The Jordan–Wigner solution of the XY model in a field on an open chain of three sites

Each site has a spin ½ with Pauli matrices X, Y, Z, and a string is a product of these. Enclose the lowest eigenvalue E₀ of
  (a) H = −X₁X₂ − X₂X₃ + Y₁Y₂ + Y₂Y₃ − 2Z₁ − Z₂ − 2Z₃
  (b) H = X₁X₂ + X₂X₃ − 3Y₁Y₂ − 3Y₂Y₃ − 2Z₁ − Z₂ − 2Z₃
  (c) H = X₁X₂ + X₂X₃ − 2Y₁Y₂ − 2Y₂Y₃ − Z₁ − Z₂ − Z₃
  (d) H = −X₁X₂ − X₂X₃ − Y₁Y₂ − Y₂Y₃ − 2Z₁ − 2Z₂ − 2Z₃

Bounds, including intermediate ones, are rounded outwards (lower ones down, upper ones up). Percentages come from the rounded numbers as printed.

(a) Let aⱼ = Z₁⋯Zⱼ₋₁Xⱼ and bⱼ = Z₁⋯Zⱼ₋₁Yⱼ, which all anticommute and square to 1. Then X₁X₂ = ia₂b₁, X₂X₃ = ia₃b₂, Y₁Y₂ = ia₁b₂, Y₂Y₃ = ia₂b₃, Z₁ = −ia₁b₁, Z₂ = −ia₂b₂, Z₃ = −ia₃b₃. So H = Σ Mⱼₖ iaⱼbₖ. Rotating the a's and the b's separately makes M diagonal, so the levels are Σ ±ε over its singular values ε.

Here M = [[2, 1, 0], [−1, 1, 1], [0, −1, 2]] and MMᵀ = [[5, −1, −1], [−1, 3, 1], [−1, 1, 5]], with characteristic polynomial x³ − 13x² + 52x − 64 = (x − 4)(x² − 9x + 16). Its roots x = ε² give
  ε² = 4, so ε = 2
  ε² = 9/2 − √17/2, so 1.561 < ε < 1.562
  ε² = 9/2 + √17/2, so 2.561 < ε < 2.562
The lowest level is at least −1.562 − 2 − 2.562 = −6.124 and at most −6.122.

So −6.124 ≤ E₀ ≤ −6.122, and the gap 2ε to the next level is at least 3.122. The term-by-term bound, −9, is 47% deeper than this lower bound.

(b) Here M = [[2, −3, 0], [1, 1, −3], [0, 1, 2]] and MMᵀ = [[13, −1, −3], [−1, 11, −5], [−3, −5, 5]], with characteristic polynomial x³ − 29x² + 228x − 256. Its roots x = ε² give
  1.15 < ε < 1.16, where it goes from about −2.9 to 0.72
  3.63 < ε < 3.64, where it goes from about 0.96 to −0.10
  3.79 < ε < 3.8, where it goes from about −0.77 to 0.36
The lowest level is at least −1.16 − 3.64 − 3.8 = −8.6 and at most −8.570.

So −8.600 ≤ E₀ ≤ −8.570, and the gap 2ε to the next level is at least 2.3. The term-by-term bound, −13, is 51% deeper than this lower bound.

(c) Here M = [[1, −2, 0], [1, 1, −2], [0, 1, 1]] and MMᵀ = [[5, −1, −2], [−1, 6, −1], [−2, −1, 2]], with characteristic polynomial x³ − 13x² + 46x − 25. Its roots x = ε² give
  0.81 < ε < 0.82, where it goes from about −0.13 to 0.36
  2.38 < ε < 2.39, where it goes from about 0.20 to −0.034
  2.57 < ε < 2.58, where it goes from about −0.16 to 0.12
The lowest level is at least −0.82 − 2.39 − 2.58 = −5.79 and at most −5.760.

So −5.790 ≤ E₀ ≤ −5.760, and the gap 2ε to the next level is at least 1.62. The term-by-term bound, −9, is 55% deeper than this lower bound.

(d) Here M = [[2, −1, 0], [−1, 2, −1], [0, −1, 2]] and MMᵀ = [[5, −4, 1], [−4, 6, −4], [1, −4, 5]], with characteristic polynomial x³ − 16x² + 52x − 16 = (x − 4)(x² − 12x + 4). Its roots x = ε² give
  ε² = 4, so ε = 2
  ε² = 6 − 4√2, so 0.585 < ε < 0.586
  ε² = 6 + 4√2, so 3.414 < ε < 3.415
The lowest level is at least −0.586 − 2 − 3.415 = −6.001 and at most −5.999.

So −6.001 ≤ E₀ ≤ −5.999, and the gap 2ε to the next level is at least 1.17. The term-by-term bound, −10, is 67% deeper than this lower bound.